Ground-state bootstrap of a chain of double wells

On the whole of ℝ³, with ħ = 1, H = ½(p_x² + p_y² + p_z²) + V and
  V = −(x² + y² + z²) + 0.25(x⁴ + y⁴ + z⁴) + (x²y² + y²z²).
Bound the ground energy E₀ on both sides.

Bounds, including derived ones, are rounded outwards (lower ones down, upper ones up). Widths, growth factors and percentages come from the printed numbers, and keep two significant digits.

Expanded, V = 0.25x⁴ + x²y² + 0.25y⁴ + y²z² + 0.25z⁴ − x² − y² − z². The ground state is invariant under z → −z, y → −y, x → −x and (x, z) → (z, x). The partial derivatives of V are
  V_x = x³ + 2xy² − 2x
  V_y = 2x²y + y³ + 2yz² − 2y
  V_z = 2y²z + z³ − 2z
Stationarity, ⟨[H, O]⟩ = 0, gives
  O = xp_x: ⟨p_x²⟩ = ⟨x⁴⟩ + 2⟨x²y²⟩ − 2⟨x²⟩
  O = yp_y: ⟨p_y²⟩ = 2⟨x²y²⟩ + ⟨y⁴⟩ + 2⟨y²z²⟩ − 2⟨y²⟩
So E₀ = ⟨ε⟩, with ε = 0.75x⁴ + 3x²y² + 0.75y⁴ + 3y²z² + 0.75z⁴ − 2x² − 2y² − 2z².

Every state has ⟨O†O⟩ ≥ 0, and the ground state also has ⟨O†[H, O]⟩ ≥ 0, as O cannot lower its energy. For O = ∂_x + W, with a polynomial W, these are ⟨P⟩ ≥ 0 and ⟨N⟩ ≥ 0, where
  P = xV_x + W² − W_x, N = ½V_xx − 2WV_x + 0.5|∇W|², and likewise in the other variables.

From below:
  O = ∂_x + 0.3x: P₁ = x⁴ + 2x²y² − 1.91x² − 0.3
  O = ∂_y + y: P₂ = 2x²y² + y⁴ + 2y²z² − y² − 1
  O = ∂_z + 0.3z: P₃ = 2y²z² + z⁴ − 1.91z² − 0.3
  ε − 0.5P₁ − 0.5P₂ − 0.5P₃ = 0.25x⁴ + x²y² + 0.25y⁴ + y²z² + 0.25z⁴ − 1.045x² − 1.5y² − 1.045z² + 0.8
This equals −1.5 + 0.65x²y² + 0.65y²z² + vᵀGv, where the positive pivots of G's Gaussian elimination show that it is a sum of squares:
  v = (z², y², x², 1), G = [0.25, 0.175, 0, −0.5225; 0.175, 0.25, 0.175, −0.75; 0, 0.175, 0.25, −0.5225; −0.5225, −0.75, −0.5225, 2.3], pivots ≈ 0.25, 0.13, 0.0098, 0.048
Hence E₀ ≥ −1.5.

From above:
  O = ∂_x + 1.7x: N₄ = −3.4x⁴ − 6.8x²y² + 8.3x² + y² + 0.445
  O = ∂_y + 2.3y: N₅ = −9.2x²y² − 4.6y⁴ − 9.2y²z² + x² + 10.7y² + z² + 1.645
  O = ∂_z + 1.7z: N₆ = −6.8y²z² − 3.4z⁴ + y² + 8.3z² + 0.445
  −ε − 0.223N₄ − 0.179N₅ − 0.223N₆ = 0.0082x⁴ + 0.1632x²y² + 0.0734y⁴ + 0.1632y²z² + 0.0082z⁴ − 0.0299x² − 0.3613y² − 0.0299z² − 0.492925
This equals −0.97 + 0.15x²y² + 0.15y²z² + vᵀGv:
  v = (z², y², x², 1), G = [0.0082, 0.0066, 0, −0.01495; 0.0066, 0.0734, 0.0066, −0.18065; 0, 0.0066, 0.0082, −0.01495; −0.01495, −0.18065, −0.01495, 0.477075], pivots ≈ 0.0082, 0.068, 0.0076, 0.032
Hence E₀ ≤ 0.97.

Give weight 1 to x, y and z and weight 2 to each momentum. Both conditions, for all O up to a total weight, and stationarity, for products of two such O, form a semidefinite program in the moments. Its least and greatest ⟨H⟩ bound E₀, and its duals are checked exactly. The width between the bounds is relative to the zero-point energy, E₀ − min V ≈ 2.11.

constraints | free moments | lower | upper | width | seconds
⟨V⟩ with position moments only | 6 | −2.0001 | none | — | 0.05
weight 2, without ⟨O†[H, O]⟩ ≥ 0 | 6 | −1.40 | none | — | 0.07
weight 2 (13 operators) | 6 | −1.40 | 0.90 | 1.1 | 0.1
weight 3 (32 operators) | 14 | 0.056 | 0.48 | 0.20 | 0.2
weight 4 (71 operators) | 27 | 0.1046 | 0.179 | 0.035 | 0.5
weight 5 (140 operators) | 49 | 0.106090 | 0.1074 | 6.2×10⁻⁴ | 2
weight 6 (259 operators) | 81 | 0.1061291 | 0.106142 | 6.1×10⁻⁶ | 7
weight 7 (448 operators) | 131 | 0.10613012 | 0.10613024 | 5.7×10⁻⁸ | 39

Trial states give E₀ ≤ 0.175 (Hartree product) and E₀ ≤ 0.10613089 (24 oscillator states a variable). The bootstrap's upper bound passes the first at weight 5.

With constraints left out at weight 5, each bound's distance from the opposite end of the best interval, [0.10613012, 0.10613024], grows by the factor in brackets:

restriction | lower | upper
momenta appear in no product | 0.044 (×1500) | 0.62 (×400)
no O above weight 2 mixes three variables | 0.106033 (×2.4) | 0.1090 (×2.3)
⟨O†O⟩ only without momenta | 0.095 (×280) | 0.153 (×37)
⟨O†[H, O]⟩ ≥ 0 only to weight 4, stationarity kept | 0.1046 (×38) | 0.179 (×57)
no O of weight 5 acts on y | 0.1051 (×26) | 0.140 (×27)

The same constraints bound other means. The further columns are uncertified.

mean of | certified at weight 5 | a loose optimum at weight 2, without ⟨O†[H, O]⟩ ≥ 0 | Hartree product state
x² | [0.7952, 0.7965] | 1.721 | 0.78
y² | [0.41173, 0.41254] | 0.51 | 0.35
x²y² | [0.25042, 0.25072] | 0 within 10⁻⁴ | 0.27
x²z² | [0.6652, 0.6682] | 3.59 | 0.61
x⁴ | [1.4871, 1.4901] | 3.588 | 1.41
p_x² | [0.39759, 0.39858] | 0.15 | 0.39

The loose optimum has ⟨x⁴⟩/⟨x²⟩² = 1.21, while the true ratio is in [2.344, 2.357]. O = x − 0.07x³ − 0.08xy² + 0.01xz² has zero mean, ⟨O[H, O]⟩ ≤ 0.3484 and ⟨O²⟩ ≥ 0.5837, so E₁ − E₀ ≤ 0.597 (diagonalization gives 0.592). A Gaussian with variances 0.62, 0.39 and 0.62 gives E₀ ≤ 0.269, above the best upper bound by 7.7% of the zero-point energy.